Casimir bounds for Mn₁₁Fe₅ as a 16-site fragment of the honeycomb lattice

Sites 1, 2, 3, 4, 7, 9, 11, 12, 14, 15, 16 are Mn²⁺ (s = 5/2); sites 5, 6, 8, 10, 13 are Fe³⁺ (s = 5/2). H = Σ J Sᵢ·Sⱼ over 17 bonds (model values, cm⁻¹):
J = 30 on 6–8, 8–10
J = 10 on 4–5, 4–6, 5–7, 8–9, 10–12, 11–13, 12–13
J = 4 on 3–4, 12–15
J = 1 on 1–3, 2–3, 7–9, 9–11, 14–15, 15–16
Bound E₀, the lowest of its 2.8×10¹² energies, by splitting H into solvable pieces.

Bounds, including those in the coupled state's steps, are rounded outwards (lower ones down, upper ones up). Gaps, the slack and its shares come from the printed numbers.

If H is a sum of pieces, E₀ is at least the sum of their lowest eigenvalues. S(A) sums the spins on the sites A, so S(A)² = Σ s(s+1) + 2Σ Sᵢ·Sⱼ. Two such spins of sizes a and b, coupled to c (written a ⊗ b → c), have S(A)·S(B) = [c(c+1) − a(a+1) − b(b+1)]/2. Images are under the 8 symmetries generated by (14 16), (1 2) and (1 14)(2 16)(3 15)(4 12)(5 13)(6 10)(7 11).

Minimizing each bond, E₀ ≥ −6×(5/2)×(5/2 + 1) − 2×4×(5/2)×(5/2 + 1) − 7×10×(5/2)×(5/2 + 1) − 2×30×(5/2)×(5/2 + 1) = −1260. That would need S₃·S(1,2,4) = −3×8.75 = −26.25, below its minimum −21.25.

A star is a site with some of its neighbours. A linear program shares the couplings among stars:
  S₃·S(1,2,4) ≥ −(5/2)×(15/2 + 1) = −21.25; likewise S₁₅·S(12,14,16)
  3 S₄·S(3,5,6) ≥ −3×(5/2)×(15/2 + 1) = −63.75; likewise S₁₂·S(10,13,15)
  10 S₈·S(6,9,10) ≥ −10×(5/2)×(15/2 + 1) = −212.5
  7 S₅·S(4,7) ≥ −7×(5/2)×(5 + 1) = −105; likewise S₁₃·S(11,12)
  7 S₆·S(4,8) ≥ −7×(5/2)×(5 + 1) = −105; likewise S₁₀·S(8,12)
  S₇·S(5,9) ≥ −(5/2)×(5 + 1) = −15; likewise S₁₁·S(9,13)
  13 S₈·S(6,10) ≥ −13×(5/2)×(5 + 1) = −195
  2 S₅·S₇ ≥ −2×(5/2)×(5/2 + 1) = −17.5; likewise S₁₁·S₁₃
Pairs in several pieces get their full J: 3 + 1 = 4 on 3–4; 7 + 3 = 10 on 4–5, 4–6; 7 + 2 + 1 = 10 on 5–7; 13 + 10 + 7 = 30 on 6–8 (and pairs equivalent by symmetry). So E₀ ≥ −2×21.25 − 2×63.75 − 212.5 − 2×105 − 2×105 − 2×15 − 195 − 2×17.5 = −1062.5.

Any state's mean energy bounds E₀ from above. A collinear state with 3, 5, 6, 9, 10, 13, 15 down satisfies every bond and gives −2×187.5 − 7×62.5 − 2×25 − 6×6.25 = −900. In a coupled state Sᵢ acts as gᵢS(A) (projection theorem), with g = 1 at first. Joining A to B adds the energy K times the product S(A)·S(B), where K = Σ J gᵢgⱼ over the bonds between them:
  Align S(1,2,14,16) to 10: g = 1/4.
  Align S(4,7) to 5: g = 1/2.
  Align S(6,9,10) to 15/2: g = 1/3.
  Align S(11,12) to 5: g = 1/2.
  S(6,9,10) with S₈, 15/2 ⊗ 5/2 → 5: product (30 − 63.75 − 8.75)/2 = −21.25, K = 2×30×(1/3) + 10×(1/3) = 70/3, energy −2975/6; g scales by (63.75 − 21.25)/30 = 17/12 and −5/12.
  S₃ with S(6,8,9,10), 5/2 ⊗ 5 → 15/2: product (63.75 − 8.75 − 30)/2 = 12.5, K = 0, energy 0; g scales by (8.75 + 12.5)/63.75 = 1/3 and 2/3.
  S(4,7) with S₅, 5 ⊗ 5/2 → 5/2: product (8.75 − 30 − 8.75)/2 = −15, K = 2×10×(1/2) = 10, energy −150; g scales by (30 − 15)/8.75 = 12/7 and −5/7.
  S(3,6,8,9,10) with S(4,5,7), 15/2 ⊗ 5/2 → 5: product (30 − 63.75 − 8.75)/2 = −21.25, K = 4×(1/3)×(6/7) + 10×(17/54)×(6/7) + 1×(17/54)×(6/7) = 37/9, energy −3145/36; g scales by (63.75 − 21.25)/30 = 17/12 and −5/12.
  S(11,12) with S₁₃, 5 ⊗ 5/2 → 5/2: product (8.75 − 30 − 8.75)/2 = −15, K = 2×10×(1/2) = 10, energy −150; g scales by (30 − 15)/8.75 = 12/7 and −5/7.
  S(3…10) with S₁₅, 5 ⊗ 5/2 → 15/2: product (63.75 − 30 − 8.75)/2 = 12.5, K = 0, energy 0; g scales by (30 + 12.5)/63.75 = 2/3 and 1/3.
  S(3…10,15) with S(11,12,13), 15/2 ⊗ 5/2 → 5: product (30 − 63.75 − 8.75)/2 = −21.25, K = 1×(289/972)×(6/7) + 10×(289/972)×(6/7) + 4×(1/3)×(6/7) = 4475/1134, energy < −83.856; g scales by (63.75 − 21.25)/30 = 17/12 and −5/12.
  S(1,2,14,16) with S(3…13,15), 10 ⊗ 5 → 5: product (30 − 110 − 30)/2 = −55, K = 2×1×(1/4)×(289/648) + 2×1×(1/4)×(17/36) = 595/1296, energy < −25.250.
So E₀ ≤ −2975/6 − 2×150 − 3145/36 − 83.856 − 25.250 < −992.3, with S = 5.

method | certified E₀ | relative gap to −1018.5
17 bonds | ≥ −1260.0 | 24%
+ 30 stars | ≥ −1062.5 | 4.3%
+ mixtures of S(A)², S(B)², S(A)·S(B) on pairs, ≤ 6 connected sites, stars or bicliques (0.8 s) | ≥ −1062.5 | 4.3%
SDP, ⟨O†O⟩ ≥ 0 for O linear in the spins (50 moments, <0.1 s) | ≥ −1260.1 | 24%
SDP, O quadratic (2363 moments, 9 s) | ≥ −1021.9 | 0.33%
collinear | ≤ −900.0 | 12%
coupled | ≤ −992.3 | 2.6%
matrix-product state (80 multiplets kept, S = 4, 10 s) | ≤ −1018.5 | 0

Uncertified ⟨Sᵢ·Sⱼ⟩, averaged over images, in the matrix-product state (coupled state in brackets): −6.71 (−6.31) on 1–3, −6.41 (−6.07) on 3–4, −6.95 (−7.50) on 4–5, −6.75 (−5.57) on 4–6, −7.74 (−7.50) on 5–7, −7.28 (−7.08) on 6–8, −6.21 (−5.57) on 7–9, −6.26 (−7.08) on 8–9. The last split's slack, −1018.5 + 1062.5 = 44, divides among its pieces by how far their means in that state (from unrounded correlations) exceed their minima:
piece | mean | minimum | share with images
7 S₆·S(4,8) | −98.2 | −105 | 31%
3 S₄·S(3,5,6) | −60.3 | −63.75 | 16%
13 S₈·S(6,10) | −189.2 | −195 | 13%
10 S₈·S(6,9,10) | −208.1 | −212.5 | 10%
7 S₅·S(4,7) | −102.8 | −105 | 10%
2 S₅·S₇ | −15.5 | −17.5 | 9%
S₃·S(1,2,4) | −19.8 | −21.25 | 7%
S₇·S(5,9) | −14.0 | −15 | 5%
Rounding makes the shares total 101%.